Six protons in the 0g9/2 shell with a 1/r repulsion: bounds on the lowest I = 4 level

Six protons occupy one j = 9/2 orbit, a finite basis of 10 states. In MeV,
H = 2 n₀ + 1.73 n₂ + 1.56 n₄ + 1.48 n₆ + 1.5 n₈,
where n_J counts the pairs of angular momentum J = 0, 2, …, 8. The pair energies are the matrix elements of 1/r between oscillator orbitals, scaled and rounded. Bound E, the lowest of the three levels with total spin I = 4.

Bounds are rounded outwards (lower ones down, upper ones up), and the certificate's collected terms down. Gaps and percentages come from the printed numbers.

⟨H⟩ depends only on the mean n_J ≥ 0, so minimizing it under any conditions that every state obeys bounds E from below. There are 6·5/2 = 15 pairs, so E ≥ 15·1.48 = 22.2. Written as a sum over pairs, I² fixes X = 6 n₂ + 20 n₄ + 42 n₆ + 72 n₈ at I(I + 1) + 6·4·j(j + 1) = 20 + 594 = 614. These sum rules give 22.2581, at n₄ = 8/11 and n₆ = 157/11.

The square of the rank-k multipole operator (k = 2, …, 9) can't be negative. Recoupled into pairs, it is G_k = 6 + 2 Σ R_k(J) n_J ≥ 0, with R_k(J) = −10{9/2 9/2 J; 9/2 9/2 k} (a 6j symbol). The four holes form pairs too. In a channel of w = 2J + 1 states, reordering the operators counts h_J = n_J + w(1 − 2·6/10) ≥ 0 of them, so n₀ ≥ 1/5, n₂ ≥ 1, n₄ ≥ 9/5, n₆ ≥ 13/5 and n₈ ≥ 17/5. With v particles unpaired (the seniority), the quasi-spin Casimir gives n₀ = (6 − v)(6 − v)/20. The levels divide into 1 with v = 2 and 2 with v = 4, so n₀ ≤ 4/5.

Of these 14 inequalities the minimum violates seven. Each step imposes the violated one that raises the bound most. Only the closest runners-up are named, and bounds come from the unrounded minima.
1. G₂ = 6 + (66 n₀ + 43 n₂ + n₄ − 32 n₆ − 12 n₈)/33 is −86/11 there. Imposing G₂ ≥ 0 gives E ≥ 22.7705, at n₄ ≈ 6.14, n₆ = 269/55 and n₈ = 258/65. In its place, n₈ ≥ 17/5 would give 22.6970, G₇ (which was −2.6) would give 22.5555 and G₆ (which was −5.6) would give 22.5087.
2. Imposing n₂ ≥ 1 gives E ≥ 22.8479, at n₂ = 1, n₄ ≈ 4.06, n₆ = 346/55 and n₈ = 237/65. In its place, n₀ ≥ 1/5 would give 22.8301, G₈ (which was −0.20) would give 22.7837 and G₇ (which was −0.15) would give 22.7799.
3. Imposing n₀ ≥ 1/5 gives E ≥ 22.9075, at n₀ = 1/5, n₂ = 1, n₄ ≈ 3.534, n₆ = 74/11 and n₈ = 46/13.
Now all 14 hold. For a certificate, subtract the conditions with rounded multipliers, collect terms, and give all 15 pairs the lowest coefficient:
H ≥ H − 0.06554 G₂ − 0.07738 h₂ − 0.2978 h₀ + 0.0006573 (X − 614)
≥ −0.659883 + 1.571120 n₀ + 1.571163 n₂ + 1.571159 n₄ + 1.571160 n₆ + 1.571158 n₈
≥ −0.659883 + 15·1.571120 ≥ 22.9069. The unrounded certificate, which isn't printed, proves the stronger 22.9075.
Leaving out one group at a time, the linear program falls to 22.7837 without the hole pairs and to 22.8896 without the even-rank G_k, and can spare seniority or the odd-rank G_k.

Trial states in this sector bound E from above. The one of seniority 2, with n_J ≈ 0.80, 1.68, 2.84, 5.00, 4.68, gives E ≤ 23.3564. One of greatest G₂, with n_J ≈ 0.20, 3.06, 2.80, 3.47, 5.47, gives E ≤ 23.4027. The best I = 4 vector in 13 determinants (20 ms), with n_J ≈ 0.21, 1.52, 3.69, 5.30, 4.28, gives E ≤ 23.0683. The best vector's excess of 0.1614 MeV over 22.9069 comes from the certificate's terms (multiplier times value in the unrounded state), led by 0.06554·1.81 for G₂ (73%) and 0.07738·0.518 for h₂ (25%).

For O of the form a†a†a† (T1) or a†a†a (T2), the three-body terms of O†O + OO† ≥ 0 cancel, which leaves 22 matrix conditions on the n_J, of size ≤ 5. Step 3 violates six, above all T2 at rank 7/2. That one implies 37 n₀ + 24 n₂ + 4 n₄ − 8 n₆ + n₈ ≥ 0, where step 3 has −4.7, and this cut alone gives 22.9316. With all 22, a minimum (uncertified) has n_J ≈ 0.20, 1.25, 3.74, 5.82, 3.99.
conditions | E ≥ | gap | time
sum rules | 22.2581 | 156% | <1 ms
linear program | 22.9075 | 31% | 1 ms
+ T1 | 22.9694 | 19% | 20 ms
+ T2 | 22.9958 | 14% | 40 ms
Gaps to the upper bound are shares of the 0.52 MeV spread of the pair energies. So 22.9958 ≤ E ≤ 23.0683 MeV, with the lower bound from the T2 row, whose own certificate isn't printed.

Nearby spins have these numbers of levels, two lower bounds and upper bound.
I | levels | linear program | + T1, T2 | E ≤
0 | 2 | 22.9623 | 23.0230 | 23.0231
2 | 2 | 22.9405 | 23.0106 | 23.2624
3 | 1 | 22.9187 | 23.0043 | 23.0542
4 | 3 | 22.9075 | 22.9958 | 23.0683
5 | 1 | 22.9009 | 22.9853 | 23.1750
6 | 3 | 22.8930 | 22.9726 | 23.0198
7 | 1 | 22.8838 | 22.9578 | 23.1990
8 | 2 | 22.8733 | 22.9410 | 23.0222
A further trial vector, of unrestricted spin, puts the ground state at or below 22.8837. Run on all 11 possible spins, listed or not, the linear program leaves 8 ≤ I ≤ 12 for it, the least bound among the rest being 22.8838 at I = 7. Adding T1 and T2 proves that I = 12, the least bound among the rest being 22.9009 at I = 10.